Two bosons and an impurity in a one-dimensional trap

Two identical bosons A of mass 2 and an atom B of mass 3 move on a continuous line, each in a harmonic trap with ħ = ω = 1. Pairs repel by gδ(x − x′), with g(AA) = 1 and g(AB) = 0.5. E is the third level of odd parity of the internal motion, without the centre of mass's ½.

Bounds are rounded outwards (lower ones down, upper ones up). Gaps come from the printed numbers.

In mass-scaled coordinates this is a plane oscillator, where a pair of reduced mass μ makes a δ line of strength γ = g√μ: 1√1 = 1.0000 for AA and 0.5√(6/5) = 0.54772 for AB. Each ordering fills a wedge of angle φ, with cos²φ = 1 × (6/5)/2² = 3/10 (56.789°) for AAB and cos²φ = (6/5) × (6/5)/3² = 4/25 (66.422°) for ABA. Free levels are 2, 4, 4, 6, 6, 6, 8, 8, …, and hard cores on all three pairs give 1 + 360°/66.422° in ABA, so 4 ≤ E ≤ 6.420.

In the free states with (3, 0) and (1, 2) quanta along and across AA, √π V = 1.0000 × [[1, 0], [0, 1/2]] + 2 × 0.54772 × [[99/400, −0.0909], [−0.0909, 249/400]] ≈ [[1.271, −0.100], [−0.100, 1.182]], with eigenvalues 1.117 and 1.336, so first order estimates 4 + 1.336/√π = 4.754.

Weinstein weakens each line by letting it act on only n Hermite modes. With G their free resolvent, each negative eigenvalue of 1/γ + G(ε) is a level lifted above ε. Take ε = 4.33 and the mode x exp(−x²/2), which leaves 2.83 for the motion across. On one line G = Γ(−1.165)/2Γ(−0.665) = −0.7316. Between lines whose directions differ by θ, √π G = Σⱼ C(2j, j) 4⁻ʲ cos²ʲ⁻¹θ (cos²θ − 2j sin²θ)/(2j + 2 − ε):
AA and AB, θ = 56.789°: √(3/10) × [−1/2.33 + (11/20)/0.33 − (9/32)/1.67 − (351/3200)/3.67 − 0.0391/5.67 + …], so the whole series gives G = 0.3183
AB and the other AB, θ = 180° − 66.422°: −√(4/25) × [−1/2.33 + (19/25)/0.33 − (24/125)/1.67 − (122/3125)/3.67 − 0.00735/5.67 + …], so G = −0.3942.
On AA and the normalized sum of the AB modes (whose coupling to AA gains √2), 1/γ + G = [[1.0000 − 0.7316, 0.4501], [0.4501, 1.8257 − 0.7316 − 0.3942]], with eigenvalues −0.015 and 0.983. Of three free levels under 4.33, two can stay, so E ≥ 4.33. At 4.38, [[0.391, 0.356], [0.356, 0.890]] lifts zero of three, too few.

Rayleigh–Ritz with polynomials in each wedge's polar coordinates gives upper bounds. Gaps are relative to the shift from 4, about 0.604.
n | trial functions | lower | upper | gap | time
1 | hard cores | 4.33 | 6.42 | 346% | 60 ms
2 | 12 | 4.60 | 4.97 | 61% | 70 ms
4 | 40 | 4.604033 | 4.604054 | 0.0035% | 90 ms
8 | 84 | 4.60404031 | 4.60404073 | 7.0×10⁻⁵% | 0.16 s
So 4.60404031 ≤ E ≤ 4.60404073. Eight modes give 4.356 without AA (whose trial ⟨V⟩ is 0.212) and 4.392 without AB (whose trial ⟨V⟩ is 0.273).

The same methods enclose the other low levels of this symmetry.
level | free | bounds (lower at n = 8) | all cores hard
lowest | 2 | [2.589947, 2.589959] | 1 + 180°/56.789° ≈ 4.170 in AAB
second | 4 | [4.519836, 4.519867] | 3 + 180°/56.789° ≈ 6.170 in AAB
fourth | 6 | [6.249548, 6.249550] | 1 + 360°/56.789° ≈ 7.339 in AAB
fifth | 6 | [6.474206, 6.474268] | 5 + 180°/56.789° ≈ 8.170 in AAB
sixth | 6 | [6.572515, 6.572517] | 3 + 360°/66.422° ≈ 8.420 in ABA

Scaling all couplings:
g(AA), g(AB) | lower at n = 16 | upper
0.1, 0.05 | 4.0735289 | 4.0735290
0.5, 0.25 | 4.3351676 | 4.3351677
2, 1 | 5.0070848 | 5.0070850
10, 5 | 6.0040435 | 6.0040446